A Delsarte–Yudin test of an eigenspace embedding of the Gosset graph as a ground state of 1/(r² + 2) on S⁶

N = 56 classical particles lie on the unit sphere in ℝ⁷, and r is the chord between two. The energy E sums 1/(r² + 2) over all 1540 pairs, and E₀ is its minimum. The candidate is the vertices of the Gosset graph, which is distance-regular with intersection array {27, 10, 1; 1, 10, 27}, projected on the eigenspace 9 of its adjacency matrix and normalized.

Bounds are rounded outwards (lower ones down, upper ones up).

A vertex has 27, 27, 1 others at graph distances 1, 2, 3. The eigenvalue equation for the inner products t_i at distance i reads 27t₁ = 9, 1 + 16t₁ + 10t₂ = 9t₁, 10t₁ + 16t₂ + t₃ = 9t₂, so they are 1/3, −1/3, −1. Their squares sum to 8 over all vertices, which confirms the dimension 56/8 = 7.

With t = x·y = 1 − r²/2, a pair has f(t) = 1/(4 − 2t). The zonal polynomials of S⁶ are P₁ = t, P₂ = (7t² − 1)/6, P₃ = (3t³ − t)/2, P₄ = (33t⁴ − 18t² + 1)/16, P₅ = (143t⁵ − 110t³ + 15t)/48, P₆ = (143t⁶ − 143t⁴ + 33t² − 1)/32, … Decimals are calculated from unrounded values, and then rounded.
t | partners n | f | P₂ | P₃ | P₄ | P₅
−1 | 1 | 1/6 | 1 | −1 | 1 | −1
−1/3 | 27 | 3/14 | −1/27 | 1/9 | −1/27 | −23/729
1/3 | 27 | 3/10 | −1/27 | −1/9 | −1/27 | 23/729
So E/N = ½ Σ n f = 2951/420. The candidate's structure factors S_k = 1 + Σ n P_k are S₁ = 0, S₂ = 0, S₃ = 0, S₄ = 0, S₅ = 0, S₆ = 104/27, so it's a 5-design. Any configuration's S_k are sums of squares, and for h = Σ c_k P_k,
2E/N = 56c₀ − h(1) + Σ n (f − h) + Σ_(k≥1) c_k S_k.
A bound needs h ≤ f and c₁, c₂, … ≥ 0.

Equality needs h to touch f at each of the candidate's values of t, tangentially except at −1. That takes degree 4, which the design's strength covers. The divided differences of f at −1, −1/3, −1/3, 1/3, 1/3 are
order 0: 1/6, 3/14, 3/14, 3/10, 3/10
order 1: 1/14, 9/98, 9/70, 9/50
order 2: 3/98, 27/490, 27/350
order 3: 9/490, 81/2450
order 4: 27/2450
Newton's products expand as
t + 1 = 1 + P₁
(t + 1)(t + 1/3) = 10/21 + (4/3) P₁ + (6/7) P₂
(t + 1)(t + 1/3)² = 22/63 + (10/9) P₁ + (10/7) P₂ + (2/3) P₃
(t + 1)(t + 1/3)²(t − 1/3) = 8/189 + (8/27) P₁ + (152/231) P₂ + (8/9) P₃ + (16/33) P₄
So h = 6677/25725 + (333/2450) P₁ + (5634/94325) P₂ + (27/1225) P₃ + (72/13475) P₄. The slack f − h = (27/2450)(t + 1)(t + 1/3)²(t − 1/3)²/(2 − t) is nonnegative on [−1, 1).

Hence E₀/N ≥ (56c₀ − h(1))/2 = (56 × 6677/25725 − 3547/7350)/2. Both slack sums vanish exactly on the candidate, so it is a ground state, and 7.026190 ≤ E₀/N ≤ 7.026191. Newton's products have no negative coefficient on P₁, P₂, …, so the proof works for every f with nonnegative derivatives: the candidate is universally optimal in Cohn and Kumar's sense.

Lower degrees give 6.81 (degree 1, contacts at −0.018), 6.965 (degree 2, contacts at −1, 0.111) and 7.0227 (degree 3, contacts at −0.422, 0.297).